A one-dimensional cluster A₂B₂C with contact forces

The real line holds two bosons A of mass 4, two bosons B of mass 1 and a fixed centre C. H = Σpᵢ²/2mᵢ + Σgᵢⱼδ(xᵢ − xⱼ) over ten pairs (ħ = 1), where g(AA) = −4, g(AB) = −3, g(AC) = −1, g(BB) = −3 and g(BC) = −2. Is A₂B₂C stable, and where is the bottom E of its spectrum?

Decimal bounds, including those on the margin of stability, are rounded outwards (lower ones down, upper ones up). Percentages come from the printed bounds.

A pair of reduced mass μ has the cusp exp(−κ|x|), with κ = −μg: κ(AA) = 4 × 2 = 8, κ(AB) = 3 × 4/5 = 12/5, κ(AC) = 1 × 4 = 4, κ(BB) = 3 × 1/2 = 3/2 and κ(BC) = 2 × 1 = 2. So A₂ is bound at −½ × 8 × 4 = −16, AB is bound at −½ × 12/5 × 3 = −18/5, AC is bound at −½ × 4 × 1 = −2, B₂ is bound at −½ × 3/2 × 3 = −9/4 and BC is bound at −½ × 2 × 2 = −2.

Share each particle's kinetic energy equally among its attractive pairs (four for A, four for B), which then have reduced masses μ(AA) = 8, μ(AB) = 16/5, μ(AC) = 16, μ(BB) = 2 and μ(BC) = 4. That gives E ≥ −Σμg²/2 = −813/5 = −162.6000.

Barta: E is at least the least Hψ/ψ of any positive ψ. The product ψ of the ten cusps cancels every δ, and decays in each gap at the rate a = Σκ of the pairs spanning it. With vᵢ = −∂ᵢ ln ψ/mᵢ, the 16 orderings up to reflection have
ordering | a | v | Hψ/ψ = −Σ½mv² | probability, rounded to sum to 1
AABBC | 84/5, 88/5, 163/10, 12 | −21/5, −1/5, 13/10, 43/10, 0 | −909/20 | 0.0502
AABCB | 84/5, 88/5, 163/10, 83/10 | −21/5, −1/5, 13/10, 0, 83/10 | −1413/20 | 0.0726
AACBB | 84/5, 88/5, 68/5, 83/10 | −21/5, −1/5, 0, 53/10, 83/10 | −1677/20 | 0.0870
ABABC | 84/5, 203/10, 163/10, 12 | −21/5, −7/2, 1, 43/10, 0 | −1053/20 | 0.0435
ABACB | 84/5, 203/10, 163/10, 83/10 | −21/5, −7/2, 1, 0, 83/10 | −1557/20 | 0.0630
ABBAC | 84/5, 203/10, 104/5, 12 | −21/5, −7/2, −1/2, 11/5, 0 | −5121/100 | 0.0341
ABBCA | 84/5, 203/10, 104/5, 84/5 | −21/5, −7/2, −1/2, 0, 21/5 | −7681/100 | 0.0244
ABCAB | 84/5, 203/10, 203/10, 83/10 | −21/5, −7/2, 0, 3, 83/10 | −1877/20 | 0.0506
ABCBA | 84/5, 203/10, 203/10, 84/5 | −21/5, −7/2, 0, 7/2, 21/5 | −8281/100 | 0.0125
ACABB | 84/5, 104/5, 68/5, 83/10 | −21/5, 0, 9/5, 53/10, 83/10 | −361/4 | 0.0737
ACBAB | 84/5, 104/5, 203/10, 83/10 | −21/5, 0, 1/2, 3, 83/10 | −1757/20 | 0.0493
BAABC | 83/10, 203/10, 163/10, 12 | −83/10, −3, 1, 43/10, 0 | −6369/100 | 0.0882
BAACB | 83/10, 203/10, 163/10, 83/10 | −83/10, −3, 1, 0, 83/10 | −8889/100 | 0.1275
BABAC | 83/10, 203/10, 104/5, 12 | −83/10, −3, −1/2, 11/5, 0 | −249/4 | 0.0691
BACAB | 83/10, 203/10, 203/10, 83/10 | −83/10, −3, 0, 3, 83/10 | −10489/100 | 0.0512
BBAAC | 83/10, 68/5, 104/5, 12 | −83/10, −53/10, −9/5, 11/5, 0 | −1293/20 | 0.1031
The least value, in BACAB, proves E ≥ −10489/100 = −104.8900. The probabilities go as 1/Πa, halved for ABCBA and BACAB with no separate mirror image, and averaging with their unrounded values gives E ≤ −75.5708.

The v need not be a gradient. Squaring ∂ᵢ + mᵢvᵢ proves E ≥ −max Σ½mv² whenever the separation speeds of two neighbours, before and after their exchange, add up to at least −2g: 8 for AA, 6 for AB, 2 for AC, 6 for BB and 4 for BC. The centre C keeps v = 0. The optimum rounds to this, with v reversed and negated in mirror images.
ordering | v | Σ½mv²
AABBC | −5.84, −1.84, −0.03, 2.97, 0 | 79.3933
AABCB | −5.11, −1.11, 0.78, 0, 6.97 | 79.28305
AACBB | −4.33, −0.33, 0, 4.78, 7.78 | 79.404
ABABC | −5.71, −4.46, −0.27, 2.81, 0 | 79.24785
ABACB | −4.97, −3.6, 0.51, 0, 6.81 | 79.59005
ABBAC | −5.67, −4.51, −1.51, 1.41, 0 | 79.5841
ABBCA | −4.91, −3.86, −0.86, 0, 3.41 | 79.292
ABCAB | −4.15, −2.92, 0, 2.51, 7.48 | 79.2836
ABCBA | −4.17, −3.14, 0, 3.14, 4.17 | 79.4152
ACABB | −3.4, 0, 1.67, 5.45, 8.45 | 79.2503
ACBAB | −3.39, 0, 1.08, 3.3, 8.25 | 79.37865
BAABC | −8.97, −4.22, −0.22, 2.65, 0 | 79.4553
BAACB | −8.09, −3.46, 0.54, 0, 6.65 | 79.3617
BABAC | −8.95, −4.11, −1.74, 1.39, 0 | 79.21345
BACAB | −7.31, −2.54, 0, 2.54, 7.31 | 79.2425
BBAAC | −9.23, −6.23, −2.6, 1.4, 0 | 79.4429
In BAACB, for instance, BA has 4.63 + 1.37 = 6 with ABACB, AA has 2 × 4 = 8, AC has −0.54 + 2.54 = 2 with BACAB and CB has 6.65 − 2.65 = 4 with BAABC. Hence E ≥ −79.59005.

For an upper bound, let the rate in a gap depend freely on the two groups that it separates: a = 17.5 for A–AB₂C, 7.8 for B–A₂BC, 17.2 for C–A₂B₂, 20.6 for A₂–B₂C, 21 for AB–ABC, 22.4 for AC–AB₂, 13.3 for B₂–A₂C and 20 for BC–A₂B.
ordering | probability | v | Σ½mv² | contacts Σga
AABBC | 0.0300 | −4.375, −0.775, 0.6, 2.8, 0 | 43.58 | −70 − 61.8 − 60 − 34.4 = −226.2
AABCB | 0.0662 | −4.375, −0.775, 0.6, 0, 7.8 | 70.08 | −70 − 61.8 − 40 − 15.6 = −187.4
AACBB | 0.0995 | −4.375, −0.775, 0, 5.5, 7.8 | 85.03 | −70 − 20.6 − 26.6 − 23.4 = −140.6
ABABC | 0.0294 | −4.375, −3.5, 0.25, 2.8, 0 | 48.45 | −52.5 − 63 − 60 − 34.4 = −209.9
ABACB | 0.0649 | −4.375, −3.5, 0.25, 0, 7.8 | 74.95 | −52.5 − 63 − 20 − 15.6 = −151.1
ABBAC | 0.0263 | −4.375, −3.5, −1.4, 1.3, 0 | 48.77 | −52.5 − 63 − 67.2 − 17.2 = −199.9
ABBCA | 0.0258 | −4.375, −3.5, −1.4, 0, 4.375 | 83.67 | −52.5 − 63 − 44.8 − 17.5 = −177.8
ABCAB | 0.0618 | −4.375, −3.5, 0, 3.3, 7.8 | 96.61 | −52.5 − 42 − 21 − 23.4 = −138.9
ABCBA | 0.0138 | −4.375, −3.5, 0, 3.5, 4.375 | 88.81 | −52.5 − 42 − 42 − 52.5 = −189
ACABB | 0.0915 | −4.375, 0, 2.275, 5.5, 7.8 | 94.18 | −17.5 − 22.4 − 39.9 − 23.4 = −103.2
ACBAB | 0.0579 | −4.375, 0, 1.4, 3.3, 7.8 | 91.46 | −17.5 − 44.8 − 63 − 23.4 = −148.7
BAABC | 0.0660 | −7.8, −3.3, 0.25, 2.8, 0 | 56.25 | −23.4 − 84 − 60 − 34.4 = −201.8
BAACB | 0.1456 | −7.8, −3.3, 0.25, 0, 7.8 | 82.75 | −23.4 − 84 − 20 − 15.6 = −143
BABAC | 0.0589 | −7.8, −3.3, −1.4, 1.3, 0 | 56.56 | −23.4 − 63 − 67.2 − 17.2 = −170.8
BACAB | 0.0693 | −7.8, −3.3, 0, 3.3, 7.8 | 104.4 | −23.4 − 21 − 21 − 23.4 = −88.8
BBAAC | 0.0931 | −7.8, −5.5, −2.275, 1.3, 0 | 59.28 | −23.4 − 39.9 − 89.6 − 17.2 = −170.1
The unrounded entries give E ≤ −77.3469, and sums of 3, 8 and 24 such functions, with identical particles told apart and then symmetrized, give −77.5918, −77.8888 and −78.2144 (3.4 s).

Against E ≤ −78.2144, relative gaps are 108% for shared kinetic energy, 34% for Barta and 1.5% for the unrounded v, whose bound is −79.3539 (40 ms). Uncertified, the optimum's multipliers (and the trial state) give probability 0.159 (0.148) to BAACB, 0.117 (0.107) to AACBB and 0.106 (0.099) to ACABB, the trial state's three likeliest orderings, while ⟨δ⟩ is 10.09 (10.02) for AA, 5.38 (5.29) for AB, 9.47 (9.44) for AC, 4.08 (3.96) for BB and 5.64 (5.43) for BC.

The same bound on the fragments gives thresholds of at least −49.9141 for C + A₂B₂, at least −46.5553 for B + A₂BC, at least −30.6062 for BC + A₂B, at least −27.8424 for A + AB₂C, at least −27.2500 for B₂ + A₂C, at least −24.7294 for A₂ + B₂C, at least −14.6308 for AC + AB₂ and at least −14.5343 for AB + ABC. So A₂B₂C is stable, by at least 28.3003, or about 36% of |E|.